The third electron miniband of an InAs/InP superlattice with eight layers in 30.2 nm

At zero in-plane momentum, an electron's envelope u(z) has H = −(d/dz) p (d/dz) + V, with p = (38.1/m) meV nm² for a relative mass m. These model layers repeat without end:

layer | material | d (nm) | V (meV) | m
1 | InP | 1.5 | 600 | 0.08
2 | InAs | 5 | 0 | 0.023
3 | InP | 1.5 | 600 | 0.08
4 | InAs | 6 | 0 | 0.023
5 | InP | 1.2 | 600 | 0.08
6 | InAs0.5P0.5 | 8 | 300 | 0.05
7 | InP | 2 | 600 | 0.08
8 | InAs | 5 | 0 | 0.023

Enclose miniband 3 for all Bloch vectors, in meV.

All bounds are rounded outwards (lower ones down, upper ones up). Widths, gaps and percentages come from the printed bounds.

A free (Neumann) cut lets u jump, so it can only lower the levels. A hard (Dirichlet) one forces u = 0, and can only raise them. Neither leaves any dependence on the Bloch vector. Cutting all eight interfaces leaves boxes with levels V + p(jπ/d)², from j = 0 if free and j = 1 if hard. Here p ≈ 476.25, 1656.5, 476.25, 1656.5, 476.25, 762.0, 476.25, 1656.5 and pπ²/d² ≈ 2089, 654.0, 2089, 454.1, 3264, 117.5, 1175, 654.0. Rounded outwards, the free levels start 0, 0, 0, 300 and the hard ones 418, 455, 654, 654.

Cutting through the middles of layers 1, 3, 5 and 7 leaves four wells.

between layers | lowest free levels ≥ | lowest hard levels ≤
1 and 3 | 107.27, 633.46 | 210.25, 1015.28
3 and 5 | 83.90, 497.63 | 176.24, 806.12
5 and 7 | 334.24 | 372.35
7 and 1 | 114.67, 631.39 | 196.62, 964.35

Sorted, these put miniband 3 in [114.67, 210.25] and miniband 4 above 334.24, which proves a gap between them.

Each level is certified by a count. A layer's solution with end values u and w gives ⟨H − E⟩ = a(u² + w²) − 2buw, where q = √(|E − V|/p), a = pq cot qd and b = pq/sin qd (hyperbolic if E < V). Adding these forms gives an exact Schur complement, a cyclic matrix in which neighbouring interfaces couple by −b (the last by +b if u is antiperiodic). So the levels below E number Σ ⌊qd/π⌋, over layers with E > V, plus that matrix's negative pivots (Wittrick–Williams).

By Floquet theory the bottom of miniband 3 is the third periodic level. At E = 182.16, with p and q unrounded in the later columns:

layer | E − V | q | qd | a | b
1 | −417.84 | 0.9367 | 1.405 | 503.244 | 232.933
2 | 182.16 | 0.3316 | 1.658 | −48.053 | 551.417
3 | −417.84 | 0.9367 | 1.405 | 503.244 | 232.933
4 | 182.16 | 0.3316 | 1.990 | −244.564 | 601.301
5 | −417.84 | 0.9367 | 1.124 | 551.438 | 324.172
6 | −117.84 | 0.3933 | 3.146 | 300.768 | 25.833
7 | −417.84 | 0.9367 | 1.873 | 467.650 | 140.359
8 | 182.16 | 0.3316 | 1.658 | −48.053 | 551.417

From the interface before layer 1, the diagonal is 455.191, 455.191, 455.191, 258.680, 306.874, 852.206, 768.418, 419.597 and the corner entry −551.417. These rounded entries have pivots 455, 336, −450, 379, −646, 1015, 768, 0.15, of the same signs as the exact ones, so the count is 0 + 2 = 2 and the bottom is above 182.16.

The top of miniband 3 is the third antiperiodic level. At E = 182.36:

layer | E − V | q | qd | a | b
1 | −417.64 | 0.9364 | 1.405 | 503.164 | 232.966
2 | 182.36 | 0.3318 | 1.659 | −48.583 | 551.764
3 | −417.64 | 0.9364 | 1.405 | 503.164 | 232.966
4 | 182.36 | 0.3318 | 1.991 | −245.417 | 601.924
5 | −417.64 | 0.9364 | 1.124 | 551.369 | 324.202
6 | −117.64 | 0.3929 | 3.143 | 300.519 | 25.880
7 | −417.64 | 0.9364 | 1.873 | 467.558 | 140.391
8 | 182.36 | 0.3318 | 1.659 | −48.583 | 551.764

From the interface before layer 1, the diagonal is 454.581, 454.581, 454.581, 257.747, 305.952, 851.888, 768.077, 418.975 and the corner entry 551.764. These rounded entries have pivots 455, 335, −454, 377, −654, 1013, 767, −0.13, of the same signs as the exact ones, so the count is 0 + 3 = 3 and the top is below 182.36.

Bisecting on the same count gives the levels for each choice of cut:

cut at | bottom ≥ | top ≤ | excess over the last row's width | time
every interface | 0 | 654 | 3.5×10⁵% | –
every barrier | 114.67 | 210.25 | 5.1×10⁴% | 0.6 s
middle of layer 1 only | 145.6 | 187.1 | 2.2×10⁴% | 0.1 s on average
middle of layer 2 only | 172 | 356 | 9.8×10⁴% | –
middle of layer 3 only | 165.3 | 196.2 | 1.6×10⁴% | –
middle of layer 4 only | 140 | 352 | 1.1×10⁵% | –
middle of layer 5 only | 179.97 | 189.10 | 4782% | –
middle of layer 6 only | 182.167 | 182.354 | none to these digits | –
middle of layer 7 only | 176.7 | 191.8 | 7975% | –
middle of layer 8 only | 148 | 355 | 1.1×10⁵% | –
no cut | 182.167 | 182.354 | – | 0.1 s

With no cut, the bottom is also at most 182.168 and the top at least 182.353, so the width lies in [0.185, 0.187]. Miniband 2 ends in [136.683, 136.684], so the gap below lies in [45.483, 45.485]. Miniband 4 starts in [355.304, 355.305], so the gap above lies in [172.950, 172.952].